3-state Potts model on the pyrochlore lattice, with J₁ and J₃

The infinite pyrochlore lattice has sites (0,0,0), (1,1,0), (1,0,1), (0,1,1), repeated with periods (2,2,0), (2,0,2) and (0,2,2), with metric R² = x² + y² + z². Each site has one of 3 colours s, and H = Σ J δ(sᵢ, sⱼ), counting each pair once, with couplings labelled by symmetry class.

class | R² | example | pairs per site
1 | 2 | (0,0,0) to (1,1,0) | 3
3 | 8 | (0,0,0) to (−2,2,0), no site at its midpoint | 3

Bound the ground-state energy per site, E₀, for (J₁, J₃) = (−1, 1) and (−2, 1).

With spatial averages P = ⟨δ(sᵢ, sⱼ)⟩, the energy per site is E = 3J₁P₁ + 3J₃P₃. An inequality that holds in every state of a small cluster can be averaged over all the cluster's symmetry images. That makes it a linear constraint on these moments in any configuration, periodic or not. Below, a, b, c, … are the values on a cluster's sites, in order, and brackets give the classes of their pairs. Each step adds a constraint that the last optimum violates, and minimizes E again. The steps were picked from a wider search, with the final certificate known.

For (−1, 1), E = −3P₁ + 3P₃. Term by term, E ≥ −3 at the moments (P₁, P₃) = (1, 0).
On the 4-site cluster a (2,0,2), b (1,0,1), c (1,1,0), d (2,2,0) [ab, bc, cd in class 1; da in 3], one of a = b, b = c, c = d, d ≠ a must fail. Their failure rates obey 3(1 − P₁) + (P₃) ≥ 1, or L₁ = 2 − 3P₁ + P₃ ≥ 0. It was −1 at the last optimum; now linear programming gives E ≥ −2 at (2/3, 0).
On the triangle a (−1,−1,0), b (0,0,0), c (1,0,1) [ab, bc in 1; ac in a further class 2, with R² = 6], weights 1, −1, 1 give ⟨Σ N²⟩ = 3 − 4P₁ + 2P₂ ≥ 1, or 1 − 2P₁ + P₂ ≥ 0. Here N is the total weight of the sites of one colour, and 3 integers with a given sum have the least Σ N² when as equal as possible. On the tetrahedron a (0,0,0), b (−2,2,0), c (0,1,1), d (−2,0,2) [ac in 1; bc, cd in 2; ab, ad, bd in 3], weights 1, 1, −1, 1 give ⟨Σ N²⟩ = 4 − 2P₁ + 6P₃ − 4P₂ ≥ 1+1, or 1 − P₁ + 3P₃ − 2P₂ ≥ 0. Adding these two with weights 2 and 1 cancels P₂ and leaves L₂ = 3 − 5P₁ + 3P₃ ≥ 0. It was −1/3; now E ≥ −9/5 at (3/5, 0).
The certificate is E + 9/5 = (3/5)L₂ + (6/5)P₃, in which no term is negative. From above, a search of periodic cells suggests colour 1 at (1,3,−2), (0,−1,−1), (1,2,−1), (0,0,0), (1,1,0), (1,0,1), (0,1,1), (1,−1,2), (0,2,2), (1,−2,3), (0,3,3), (0,4,4); colour 2 at (1,−1,−2), (0,2,−2), (1,−2,−1), (0,3,−1), (3,3,0), (0,4,0), (3,2,1), (0,5,1), (2,0,2), (3,1,2), (3,0,3), (2,1,3); otherwise colour 3, with periods (4,0,0), (2,6,0), (2,0,6) (36-site cell). Per cell 60 of 108 and 0 of 108 pairs are alike, and the moments are (5/9, 0), so −9/5 ≤ E₀ ≤ −5/3. The gap, (3/5)·(2/9) = 2/15, comes from L₂ = 2/9. The search did not close it.
Relative to the ordering energy (a uniformly random configuration’s energy minus this one’s), 5/3, the gap went 80%, 20%, 8.0%, and dropping one constraint widens it to 20% (L₂). The simpler choice of colour 1 at (0,0,0), (1,1,0), (5,1,0), (1,0,1), (0,1,1), (2,0,2), (3,0,3), (0,1,5); colour 2 at (4,0,0), (0,2,2), (1,3,2), (2,1,3), (1,2,3), (0,3,3), (1,1,4), (1,0,5); otherwise colour 3, with periods (4,2,−2), (4,−2,2), (2,4,2) (24-site cell) has moments (7/12, 1/12), so the certificate's nonzero terms are L₂ = 1/3 and P₃ = 1/12, and it lies (3/5)·(1/3) + (6/5)·(1/12) = 3/10 above the lower bound.

For (−2, 1), E = −6P₁ + 3P₃. With L₁ and L₂, E ≥ −15/4 at (3/4, 1/4).
On a (1,1,0), b (2,2,0), c (1,0,1), d (0,1,1), e (3,2,1), f (2,3,1), g (2,0,2), k (3,1,2), l (0,2,2), m (1,3,2), with [ab] for δ(a, b), add these lines, whose means follow the arrows:
  −2([ac] + [ad] + [be] + [bf] + [gk] + [lm]) − 4([cd] + [ef]) − 5([cg] + [dl] + [ek] + [fm]) − 6[ab] → −46P₁
  4([gl] + [km]) + 3([ak] + [am] + [bg] + [bl]) + [ce] + [df] → 22P₃
Over 3¹⁰ states the least sum is −28, so L₃ = 14 − 23P₁ + 11P₃ ≥ 0. It was −1/2; now E ≥ −51/14 at (9/14, 1/14).
The certificate is E + 51/14 = (3/14)L₂ + (3/14)L₃. Take colour 1 at (0,0,0), (1,1,0), (3,3,0), (1,0,1), (0,1,1), (0,2,2), (1,2,3), (0,3,3); otherwise colour 2, with periods (2,0,2), (2,4,−2), (−2,4,2) (16-site cell). Per cell 36 of 48 and 16 of 48 pairs are alike, and the moments are (3/4, 1/3), so −51/14 ≤ E₀ ≤ −7/2. The gap, (3/14)·(1/4) + (3/14)·(5/12) = 1/7, comes from L₂ = 1/4 and L₃ = 5/12. The search did not close it.
Relative to the ordering energy, −1 + 7/2 = 5/2, the gap went 10%, 5.7%, and dropping one constraint widens it to 6.1% (L₂) or 10% (L₃). The simpler choice of colour 1 everywhere has moments (1, 1), so the certificate's nonzero terms are L₂ = 1 and L₃ = 2, and it lies (3/14)·1 + (3/14)·2 = 9/14 above the lower bound.

The searches whose results were kept took 1 s.